A ring of 25 squares around 1/6 of a flux quantum

· A B · · · ·
· C D E · · ·
F G H I · · ·
J K L M · · ·
N O ○ P · · ·
Q R S T U V W
· X Y · · · ·

A flux f = 1/6 threads the hole ○, and the lettered unit squares are field-free, with Neumann walls. Bound the lowest eigenvalue λ₁ of the continuum magnetic Laplacian.

Bounds, including those on the difference between two levels, are rounded outwards (lower ones down, upper ones up). Gaps and that difference come from the printed bounds.

For an upper bound, let ψ have constant modulus, and let its phase change only across the strips from the hole to the outside: P of length 1; NO and SY of length 2; BDHL of length 4. They add like resistors, to Σ1/length = 9/4, so λ₁ ≤ (π/3)²/(25×9/4) ≤ 0.0195.

From below, split ψ into its means on the squares and a remainder, which costs at least π². That gives 1/λ₁ ≤ 1/a + 1/π², where a is the lowest level of the squares' graph Laplacian, with the phase π/3 on RS and XY. Less 0.00695, that matrix has these Gaussian pivots:

square | neighbours | diagonal | pivot
A | B C | 1.99305 | 1.993
B | A D | 1.99305 | 1.491
C | A D G | 2.99305 | 2.322
D | B C E H | 3.99305 | 2.553
E | D I | 1.99305 | 1.601
F | G J | 1.99305 | 1.993
G | C F H K | 3.99305 | 2.899
H | D G I L | 3.99305 | 2.940
I | E H M | 2.99305 | 1.781
J | F K N | 2.99305 | 2.379
K | G J L O | 3.99305 | 2.919
L | H K M | 2.99305 | 1.988
M | I L P | 2.99305 | 1.533
N | J O Q | 2.99305 | 2.409
O | K N R | 2.99305 | 1.787
P | M T | 1.99305 | 1.277
Q | N R | 1.99305 | 1.399
R | O Q S X | 3.99305 | 2.163
S | R T Y | 2.99305 | 2.531
T | P S U | 2.99305 | 1.723
U | T V | 1.99305 | 1.413
V | U W | 1.99305 | 1.285
W | V | 0.99305 | 0.215
X | R Y | 1.99305 | 1.336
Y | S X | 1.99305 | 0.00012

All 25 are positive, so a > 0.00695 and λ₁ ≥ 0.00694. On Crouzeix–Raviart triangles of diameter h:

h | edges | Liu's bound | linear Ritz | gap/Ritz | time
1 | 166 | 0.00763 | 0.00997 | 23% | 20 ms
1/2 | 632 | 0.00824 | 0.00920 | 10% | 50 ms
1/4 | 2464 | 0.00851 | 0.00890 | 4.4% | 80 ms
1/8 | 9728 | 0.00862 | 0.00878 | 1.8% | 0.4 s

Given Liu's bound on a higher level, Lehmann–Goerisch with quartic elements encloses two.

f | graph bound | given | λ₁ | λ₂ | strips' bound
1/16 | 0.000994 | λ₃ ≥ 0.266 | 0.001246 to 0.001247 | 0.1398 to 0.1399 | π²/3600 ≤ 0.00275
1/8 | 0.00393 | λ₃ ≥ 0.264 | 0.004941 to 0.004943 | 0.1364 to 0.1365 | π²/900 ≤ 0.0110
1/6 | 0.00694 | λ₃ ≥ 0.263 | 0.008699 to 0.008700 | 0.1329 to 0.1330 | 4π²/2025 ≤ 0.0195
1/4 | 0.0151 | λ₃ ≥ 0.259 | 0.01899 to 0.01900 | 0.1230 to 0.1231 | π²/225 ≤ 0.0439
3/8 | 0.0313 | λ₃ ≥ 0.255 | 0.03927 to 0.03928 | 0.1029 to 0.1031 | π²/100 ≤ 0.0987
7/16 | 0.0393 | λ₃ ≥ 0.253 | 0.04916 to 0.04917 | 0.09308 to 0.09309 | 49π²/3600 ≤ 0.135
1/2 | 0.0430 | λ₃ ≥ 0.253 | 0.05397 to 0.05398 | 0.08824 to 0.08825 | 4π²/225 ≤ 0.176

At f = 1/2 they avoid crossing by 0.0342 to 0.0343, and the lower quartic state has these probabilities, in percent and uncertified:

   ·  8.3  8.2    ·    ·    ·    ·
   ·  7.6  7.4  6.9    ·    ·    ·
 6.3  6.4  6.1  5.7    ·    ·    ·
 5.4  5.2  4.7  3.5    ·    ·    ·
 4.2  3.8    ○  0.9    ·    ·    ·
 3.3  2.3  0.8 <0.1 <0.1  0.1  0.1
   ·  1.7  1.1    ·    ·    ·    ·